Stability against breakup of a negative biexciton with hole mass 1 and electron mass 2

Five point charges move in continuous three-dimensional space, with H = Σ pᵢ²/2mᵢ + Σᵢ<ⱼ qᵢqⱼ/rᵢⱼ and ħ = 1. Particles 1 to 5 have charges −1, −1, −1, +1, +1 and masses 2, 2, 2, 1, 1. E is the bottom of the spectrum, at zero total momentum. No exclusion principle is imposed, as if identical particles were bosons or all had different internal states. Labels such as 14 name groups of particles. Is there a bound state, and by how much?

All bounds are rounded outwards (lower ones down, upper ones up). Percentages come from the printed numbers and, except the first trial function's, are rounded down.

By the HVZ theorem the continuum starts at the lowest breakup into two fragments. A trial energy proves binding only against lower bounds on those. A fragment with no attraction counts as 0, and a pair with attraction −g/r and ν = 1/mᵢ + 1/mⱼ has −g²/(2ν). Triples are bounded below by a verified local energy (Barta) or by their pairs, and quadruples by a splitting into triples or by H₂'s clamped-nuclei curve. Upper bounds come from Gaussians or from their own breakups. Rounded outwards:
14, 15, 24, 25, 34, 35: g = 1, ν = 1.5, energy [−0.33334, −0.33333]
124, 125, 134, 135, 234, 235: [−0.35441, −0.35268], at least 5.8% below its pair 14
145, 245, 345: [−0.35044, −0.34837], at least 4.5% below its pair 14
1234, 1235: [−0.50863, −0.35268]
1245, 1345, 2345: [−0.76020, −0.69142]

The breakups, up to symmetry, are:
fragments | their charges | energy
1245 + 3 | 0, −1 | [−0.76020, −0.69142]
124 + 35 | −1, 0 | [−0.68775, −0.68601]
1234 + 5 | −2, +1 | [−0.50863, −0.35268]
145 + 23 | +1, −2 | [−0.35044, −0.34837]
123 + 45 | −3, +2 | 0
The lowest is 1245 + 3.

A first trial function is exp(−Σ aᵢⱼrᵢⱼ²), with a₁₄ = a₁₅ = a₂₄ = a₂₅ = a₃₄ = a₃₅ = 0.034 and the rest zero. Its kinetic energy is (3/2)Σaν ≈ (3/2)(6 × 0.034 × 1.5) ≈ 0.459. Each ⟨1/r⟩ is √(8/(πΩ)), where Ω is the pair's resistance in a network of conductances aᵢⱼ: Ω₁₂ = Ω₁₃ = Ω₂₃ = 29.41, Ω₁₄ = Ω₁₅ = Ω₂₄ = Ω₂₅ = Ω₃₄ = Ω₃₅ = 19.61, Ω₄₅ = 19.61. The potential energy is 3 × 0.2943 − 6 × 0.3604 + 0.3604 ≈ −0.919. The total, about −0.460, is 39% short of −0.76020.

Sums of such Gaussians, symmetrized and with every aᵢⱼ locally optimized as a random search adds terms, under a growing cap on their widths, give in ball arithmetic the upper bounds U. Margins are relative, and rounded down.
Gaussians | U | margin below −0.76020 | below −0.69142 (no proof) | seconds
1 | −0.652 | −14.3% | −5.71% | 0.04
4 | −0.725 | −4.64% | 4.85% | 0.2
12 | −0.742 | −2.40% | 7.31% | 1.1
35 | −0.74690 | −1.75% | 8.02% | 3.6
100 | −0.74760 | −1.66% | 8.12% | 14
300 | −0.74767 | −1.65% | 8.13% | 70

The best U is 0.056 below the fragments' own upper bound, but two upper bounds prove nothing. Binding stays unproved until 1245 + 3 can be shown to lie above −0.74767. A separate splitting of H into triples gives E ≥ −1.1631, so the binding energy is at most 0.472.

In the last trial state (⟨1/r⟩ is rounded so as to raise the energy, and ⟨r⟩ is uncertified):
pairs | qᵢqⱼ | ⟨1/r⟩ | ⟨r⟩ | ⟨r⟩ of the pair alone
12, 13, 23 | +1 | 0.26850 | 4.68 | –
14, 15, 24, 25, 34, 35 | −1 | 0.43545 | 3.64 | 2.25
45 | +1 | 0.31192 | 4.16 | –